Moment hierarchy for the transverse-field Ising antiferromagnet on the square-octagon lattice with centred squares, J = (1, 1, 1), h = 2

Spins 1/2 with Pauli matrices X, Y, Z sit on the infinite square-octagon lattice with centred squares. Its 2D cell has five sites (A1 to A4, B), and A3(0,−1) is A3 shifted by (0,−1) cells. Each cell's ten bonds form three symmetry classes:
class 1, J₁ = 1: A1–A2, A1–A4, A2–A3, A3–A4 (making squares)
class 2, J₂ = 1: A1–A3(0,−1), A2–A4(1,0) (making dimers)
class 3, J₃ = 1: A1–B, A2–B, A3–B, A4–B (spokes, making four-arm stars)
H = Σ J ZᵢZⱼ − h Σ Xᵢ counts each bond once, with h = 2. Bound the ground-state energy per site, e.

Bounds and proved ranges are rounded outwards (lower ends down, upper ends up). Gaps and percentages come from the printed numbers.

Let z₁, z₂, z₃ be the means of ⟨ZZ⟩ over each class and x(A), x(B) those of ⟨X⟩ over each letter's sites. Then e = 0.8 z₁ + 0.4 z₂ + 0.8 z₃ − 1.6 x(A) − 0.4 x(B). Squares give a first bound. Products are symmetrized, so that anticommuting strings cancel, and a string outside H is bounded by ±1.
Call A1 site 0 and A2, A4, A3(0,−1), B sites 1 to 4, with T₁ = Z₀Z₁+Z₀Z₂, T₂ = Z₀Z₃, T₃ = Z₀Z₄ and T₄ = X₀. For V = −1.24 − 0.23 T₁ − 0.25 T₂ − 0.2 T₃ + T₄,
  0 ≤ V² = 1.5376 + 0.5704 T₁ + 0.62 T₂ + 0.496 T₃ − 2.48 T₄ + 0.0529 T₁² + 0.115 T₁T₂ + 0.092 T₁T₃ − 0.46 T₁T₄ + 0.0625 T₂² + 0.1 T₂T₃ − 0.5 T₂T₄ + 0.04 T₃² − 0.4 T₃T₄ + T₄².
On average T₁ = 2z₁, T₂ = z₂, T₃ = z₃, T₄ = x(A), T₁² ≤ 4, T₁T₂ ≤ 2, T₁T₃ = 2z₃, T₁T₄ = 0, T₂² = 1, T₂T₃ ≤ 1, T₂T₄ = 0, T₃² = 1, T₃T₄ = 0 and T₄² = 1, so 1.1408 z₁ + 0.62 z₂ + 0.68 z₃ − 2.48 x(A) ≥ −3.1817.
Call B site 0 and A1, A2, A3, A4 sites 1 to 4, with T₁ = Z₀Z₁+Z₀Z₂+Z₀Z₃+Z₀Z₄ and T₂ = X₀. For V = −1.06 − 0.18 T₁ + T₂,
  0 ≤ V² = 1.1236 + 0.3816 T₁ − 2.12 T₂ + 0.0324 T₁² − 0.36 T₁T₂ + T₂².
On average T₁ = 4z₃, T₂ = x(B), T₁² ≤ 8 + 8z₁, T₁T₂ = 0 and T₂² = 1, so 0.2592 z₁ + 1.5264 z₃ − 2.12 x(B) ≥ −2.3828.
Multiplying by 20/31 and 10/53 and adding gives e ≥ −2.5023 + R, with the remainder R = 0.0151 z₁ + 0.0733 z₃ (rounded away from zero). Since z₁ ≥ −1 and z₃ ≥ −1, R ≥ −0.0884. So e ≥ −2.5907.

Any state bounds e from above. These repeat a unit along the given cell vectors, perhaps with commuting or disjoint gates on top, so that interval arithmetic can evaluate them on the infinite lattice.
optimized unit | repeated by | e ≤
ten unentangled spins | (1,1) (1,−1) | −2.1333
ten spins with 20 commuting gates exp(−iθSᶻSᶻ), one a bond, in local axes | (1,1) (1,−1) | −2.1995
one 10-site cluster | (1,1) (1,−1) | −2.1930
two 10-site clusters joined by five 4-site gates | (2,−2) (1,1) | −2.2113

The matrix ⟨P†Q⟩ over any list of operators is positive semidefinite in every state. A ground state averaged over symmetries keeps its energy, so entries can be equated under translations and 8 point operations, and many vanish or coincide by spin symmetries and time reversal. Optimizing over the remaining entries, or moments, is a semidefinite program, whose dual certificate is verified in interval arithmetic. Lists are centred on A1 and B, with 1 included, and reach is the sum of an operator's sites' distances from the centre, in bonds. For example, with A1, A2, A3(0,−1), B as sites 0 to 3, the matrix's real part includes
P \ Q | Z₀ | Z₁ | Z₂ | Z₃ | iY₀
Z₀ | 1 | z₁ | z₂ | z₃ | x(A)
Z₁ | z₁ | 1 | ⟨Z₁Z₂⟩ | z₃ | 0
Z₂ | z₂ | ⟨Z₁Z₂⟩ | 1 | ⟨Z₂Z₃⟩ | 0
Z₃ | z₃ | z₃ | ⟨Z₂Z₃⟩ | 1 | 0
iY₀ | x(A) | 0 | 0 | 0 | 1

rung | operators added (how many at each centre) | moments | e ≥ | relative gap to −2.2113 | uncertified z₁, z₂, z₃, x(A), x(B) | seconds
1 | X, Y, Z to reach 1 (15+15); H's own bond strings to reach 1 (4+4) | 28 | −2.3169 | 4.8% | −0.47, −0.52, −0.14, 0.78, 0.93 | <0.1
2 | X, Y, Z to reach 2 (33+27); H's own bond strings to reach 5 (28+24) | 179 | −2.2660 | 2.5% | −0.45, −0.48, −0.12, 0.78, 0.94 | <0.1
3 | other Pauli strings on bonds to reach 2 (48+64) | 400 | −2.2443 | 1.5% | −0.39, −0.43, −0.11, 0.81, 0.96 | 0.2
4 | products of spins two steps apart to reach 2 (90+54) | 930 | −2.2384 | 1.2% | −0.37, −0.40, −0.11, 0.82, 0.96 | 0.7
5 | three-spin products to reach 2 (162+162) | 1349 | −2.2370 | 1.2% | −0.37, −0.40, −0.11, 0.82, 0.96 | 3
6 | X, Y, Z to reach 4 (105+99); other Pauli strings on bonds to reach 3 (112+96) | 4394 | −2.2237 | 0.56% | −0.35, −0.37, −0.11, 0.83, 0.96 | 27
Three-spin products live on connected triples.

Starting from rung 5's −2.2370, each group of operators is either dropped or extended by one shell, and the extensions' gains were used to choose rung 6:
operators | e ≥ if dropped | next reach (how many) | moments | e ≥ if extended
X, Y, Z | −2.2378 | 3 (63+63) | 2325 | −2.2284
H's own bond strings | −2.2379 | 6 (32+32) | 1496 | −2.2369
other Pauli strings on bonds | −2.2374 | 3 (112+96) | 2403 | −2.2354
products of spins two steps apart | −2.2396 | 3 (108+126) | 1703 | −2.2368
three-spin products | −2.2384 | not run | – | –
Dropping products of spins two steps apart costs most, 0.0026 or 10% of that rung's gap. Of the extensions that were run, that of X, Y, Z gains most, 0.0086 or 33% of that rung's gap. Adding other Pauli strings on bonds gained 0.0217 at first, but only 0.0004 of that is lost by dropping them now.

Rung 6 raises the −2.5907 worked out above to −2.2237, with a separate certificate that isn't printed. So −2.2237 ≤ e ≤ −2.2113, which is 0.0780 to 0.0904 below the unentangled state's −2.1333. Diagonalizing 10 sites with periods (1,1) (1,−1) gives an uncertified −2.2386, which the lower bound rules out for the infinite lattice. Minimizing and maximizing a mean under rung 5 and e ≤ −2.2113 bounds it too.
symmetry-averaged mean | rung 6, uncertified | best trial state | proved range
z₁ | −0.347 | −0.340 | −0.578 to −0.163
z₂ | −0.368 | −0.352 | −0.606 to −0.171
z₃ | −0.112 | −0.110 | not run
x(A) | 0.829 | 0.830 | not run
x(B) | 0.955 | 0.957 | 0.854 to 0.998
ZZ on A1–A3 (2 steps) | 0.306 | not run | 0.084 to 0.569
ZZ on A1–B(0,−1) (2 steps) | 0.038 | not run | −0.087 to 0.203
ZZ on A1–A1(1,0) (3 steps) | −0.203 | not run | −0.569 to 0.146
ZZ on A1–A1(0,1) (3 steps) | −0.233 | not run | not run
ZZ on A1–A3(1,−1) (4 steps) | 0.198 | not run | not run

At other values of h, rung 5 and a state with commuting gates, its repeating unit and angles chosen afresh for each row, give these bounds, beside some of the rung's uncertified means:
h | e ≥ | e ≤ | relative gap | x(A) | x(B) | ZZ on A1–A3
0.5 | −1.3371 | −1.3369 | 0.015% | 0.19 | 0.99 | 0.96
1 | −1.5505 | −1.5468 | 0.24% | 0.39 | 0.98 | 0.84
1.5 | −1.8495 | −1.8320 | 0.96% | 0.62 | 0.96 | 0.61
2.5 | −2.6816 | −2.6564 | 0.95% | 0.91 | 0.96 | 0.18
3 | −3.1499 | −3.1356 | 0.46% | 0.94 | 0.97 | 0.12
4 | −4.1131 | −4.1070 | 0.15% | 0.97 | 0.98 | 0.06